Linear He₃⁵⁺ along a magnetic field of 2.4e10 T

Nuclei of charges 2, 2 and 2 are fixed on the z axis at −0.06, 0 and 0.06, at distances r₁, r₂ and r₃ from the electron. In atomic units the nonrelativistic electron has H = ½(p + A)² − 50000 − 2/r₁ − 2/r₂ − 2/r₃, with A = 50000(−y, x, 0), so B = 100000, and the lowest Landau level is at 0. In the 3D continuum, enclose E, the lowest level with L_z = −3.

Bounds, including those on constants and percentages, are rounded outwards (lower ones down, upper ones up), as are the least and greatest depths. Gaps and percentages come from the printed numbers.

A share 0.0034 of p²/2 holds the united charge's level n = 4 at −1.125/0.0034, and lowers the Landau level by 200000(1 − √0.9966) ≈ 340.3, so E ≥ −672.

The Landau level n costs 100000n. Let Vₙ(z) be the attraction's element between levels 0 and n. A unit charge at the origin has V₀ = √50000·[(15 − 18ζ² + 12ζ⁴ − 8ζ⁶)g + 30ζ − 16ζ³ + 8ζ⁵]/48, with ζ = √50000·|z| and g = √π exp(ζ²) erfc ζ. That peaks at (5/16)√(50000π) ≤ 123.9, where (Vₙ/V₀)² = 1/16, 9/640 and 5/1024 for n = 1, 2, 3, and falls as 1/|z| − 0.00004/|z|³. On n ≥ 1, a computed matrix norm gives 1/r ≤ 0.43n√B, so the attraction uses at most 6·0.43/√100000 ≤ 0.0082 of those levels' cost. Completing the square on them puts E between the lowest levels of the 1D wells V₀ (of all the nuclei) and
  W = V₀ + Y/0.9918,  Y = Σ Vₙχₙ over all n ≥ 1.
Freezing z gives χₙ = Vₙ/(100000n), and Schur's test allows the smoothed χₙ = (100000n + ½p_z²)⁻¹Vₙ. The table's Y is summed from unrounded Vₙ.
z | axial attraction | V₀ | V₁ | V₂ | frozen Y | smoothed Y
0 | ∞ | 314 | 62.3 | 29 | 0.045 | 0.038
0.03 | 156 | 150 | 2.59 | 0.12 | 6.7e-5 | 7.1e-5
0.06 | ∞ | 297 | 62.1 | 29 | 0.045 | 0.038
0.06225 | 937 | 285 | 54.2 | 23 | 0.033 | 0.030
0.0645 | 492 | 258 | 39.6 | 14 | 0.017 | 0.017
0.069 | 267 | 205 | 18.4 | 4.2 | 0.0035 | 0.0039
0.078 | 151 | 140 | 4.77 | 0.48 | 2.3e-4 | 2.6e-4
0.105 | 75.6 | 74.7 | 0.452 | 0.0091 | 2.0e-6 | 2.1e-6
0.24 | 26.1 | 26.1 | 0.0112 | 1.3e-5 | 1.3e-9 | 1.3e-9

The nodes of u″ = −q²u, q² = 2(depth + ε), count the levels below ε. Take ε = −170 with the frozen W's greatest depth in each step, and ε = −122 with V₀'s least. Start from u′(0) = 0, by symmetry, and carry q and u′/u unrounded.
z | greatest | q | final u′/u | least | q | final u′/u
0 to 0.006 | 314 | 17.0 | −1.73 | 260 | 16.6 | −1.66
0.006 to 0.012 | 261 | 13.5 | −2.86 | 203 | 12.7 | −2.66
0.012 to 0.021 | 204 | 8.25 | −3.56 | 162 | 8.94 | −3.47
0.021 to 0.04 | 163 | 3.74i | −3.54 | 149 | 7.35 | −4.82
0.04 to 0.049 | 202 | 8.00 | −4.25 | 160 | 8.72 | −5.75
0.049 to 0.056 | 271 | 14.2 | −5.84 | 201 | 12.6 | −7.15
0.056 to 0.065 | 298 | 16.0 | −8.62 | 251 | 16.1 | −10.1
0.065 to 0.072 | 253 | 12.9 | −10.4 | 177 | 10.5 | −11.8
0.072 to 0.08 | 178 | 4.00 | −11.5 | 130 | 4.00 | −13.1
0.08 to 0.11 | 131 | 8.83i | −13.9 | 69.1 | 10.3i | −16.2
Beyond 0.11 the depths 69.3 and 0 add a node if u′/u < −14.2 and −15.6. With 0 and 1 nodes in z > 0, −170 ≤ E ≤ −122.

With fine steps, and χ₁ to χ_N smoothed and used in the trial f(z)(|0⟩ + Σχₙ|n⟩):
N | lower | upper | gap/binding | seconds
0 | −146.350 | −146.335 | 0.010% | 0.7
1 | −146.3493 | −146.3406 | 0.0059% | 0.8
3 | −146.3492 | −146.3412 | 0.0055% | 0.8
10 | −146.3492 | −146.3412 | 0.0055% | 0.8
Relative gaps use the electron's binding energy at the best upper bound, 146.3412, or about 3980 eV. The adiabatic approximation, which keeps V₀ alone, has its level between −146.3437 and −146.3358. So the fine steps account for a gap of at most 0.0054%, and that approximation misses at most 0.0092% of the binding. The binding energy is overstated 4.6 times by the shared kinetic energy.

The adiabatic state has ⟨V₀⟩ ≈ 177 and √⟨z²⟩ ≈ 0.0653 (uncertified), and rms distance from the axis √(8/100000) ≈ 0.00894.

At spacing R the nuclei repel with 10/R:
R | E from | to | total from | to
0.015 | −202.304 | −202.293 | 464.362 | 464.374
0.03 | −181.505 | −181.495 | 151.828 | 151.839
0.045 | −162.320 | −162.310 | 59.902 | 59.913
0.06 | −146.350 | −146.341 | 20.316 | 20.326
0.09 | −122.512 | −122.504 | −11.401 | −11.392
0.12 | −106.042 | −106.035 | −22.709 | −22.701
0.24 | −73.101 | −73.096 | −31.435 | −31.429
These points don't bracket a minimum. A lone He⁺ with L_z = −3 has its lowest level between −44.572 and −44.567, below every total here.